Lowest level of a T-shaped junction of two quantum wells with 350 meV barriers

In this cross-section the outer rectangles reach to infinity. The inner column is 4 nm wide, and the inner row is 8 nm high.

 1   2   3
[4] [5] [6]
 7  [8]  9

Brackets mark the well material, with V = 0 and effective mass m = 0.067. Elsewhere V = 350 meV and m = 0.1. Bound the lowest level E of −∇·c∇ + V in the plane, where c = (38.1/m) meV·nm², and its binding energy below the continuum of the quantum wells. Then bound the probabilities of some well-occupied rectangles.

Bounds, including those on the binding energy and probabilities, are rounded outwards (lower ones down, upper ones up). Gaps, binding energies and the probabilities' ranges come from the printed bounds.

In meV and nm, c = 568.7 in the well and 381.0 outside. Motion along any one column or row costs at least that line's one-dimensional lowest level ε.

line | well widths | ε ≥
column 1, 4, 7 | 8 nm | 45.3
column 2, 5, 8 | unbounded | 0
column 3, 6, 9 | 8 nm | 45.3
row 1, 2, 3 | no well | 350
row 4, 5, 6 | unbounded | 0
row 7, 8, 9 | 4 nm | 110

The outermost lines put the continuum's edge between 45.3919 and 45.3920. With ε as the potential along the other axis, and the smaller c throughout, the adiabatic bound is E ≥ 31.7 by columns and 30.9 by rows. Hard walls around an 8 nm strip give E ≤ 568.7×π²/64 ≤ 87.8, too high to show binding.

Hersch's method gives each shared border its own number p, and adds p∫ψ² over that border to the energy on one side and −p∫ψ² on the other, which changes nothing in total. Each rectangle then separates into intervals with these Robin coefficients at their ends (c∂ψ/∂n + pψ = 0), and E is at least the lowest rectangle's level. The table gives each interval's two coefficients and its ground state, with rounded constants and coordinates measured within the rectangle, and adds up the exact levels, each rounded down.

rectangle | x ends: ground state | y ends: ground state | level ≥
1 | (open, −15): exp(0.0394x) | (−340, open): exp(−0.892y) | 350 − 0.6 − 303.5 = 45.9
2 | (15, 15): cos(0.138x − 0.28) | (−345, open): exp(−0.906y) | 350 + 7.3 − 312.5 = 44.8
3 | (−15, open): exp(−0.0394x) | (−340, open): exp(−0.892y) | 350 − 0.6 − 303.5 = 45.9
4 | (open, −25): exp(0.0440x) | (305, 340): sin(0.278(8−y) + 0.44) | −1.1 + 44.0 = 42.9
5 | (25, 25): cos(0.146x − 0.29) | (105, 345): sin(0.234(8−y) + 0.37) | 12.1 + 31.1 = 43.2
6 | (−25, open): exp(−0.0440x) | (305, 340): sin(0.278(8−y) + 0.44) | −1.1 + 44.0 = 42.9
7 | (open, −150): exp(0.394x) | (open, −305): exp(0.801y) | 350 − 59.1 − 244.2 = 46.7
8 | (150, 150): cos(0.334x − 0.67) | (open, −105): exp(0.185y) | 63.4 − 19.4 = 44.0
9 | (−150, open): exp(−0.394x) | (open, −305): exp(0.801y) | 350 − 59.1 − 244.2 = 46.7

Hence E ≥ 42.9, set by rectangles 4 and 6. Subdividing tightens this. Each row below uses the optimal p on its grid for the lower bound, and Rayleigh–Ritz with piecewise biquadratic functions for the upper one. Those end in exponential tails.

parts per inner side | per open side | numbers p | lower | upper | gap/binding | time
1 | 1 | 12 | 43.17 | 48.67 | 638% | 8 ms
2 | 2 | 60 | 44.37 | 44.83 | 53% | 20 ms
4 | 4 | 264 | 44.480 | 44.561 | 9.4% | 40 ms
8 | 8 | 1104 | 44.515 | 44.533 | 2.1% | 0.1 s
16 | 17 | 4900 | 44.5258 | 44.5296 | 0.44% | 0.7 s

It binds by 0.8623 to 0.8662 meV (the table divides by the first), where the adiabatic bound allows 13.7 and the certificate 2.5.

Add a potential ±v where the ground state has probability P. As a trial state it gives E(±v) ≤ E ± vP, so with E ≤ 44.5296, Hersch's lower bounds on E(+v) and E(−v) confine P.

place | v | E(+v) ≥ | E(−v) ≥ | proved range of P | best trial state
4 | 0.5 | 44.7039 | 44.2944 | 34.8% to 47.1% | 40.9%
5 | 1 | 44.6440 | 44.3782 | 11.4% to 15.2% | 13.2%
the barrier | 5 | 44.6931 | 44.3354 | 3.2% to 3.9% | 3.6%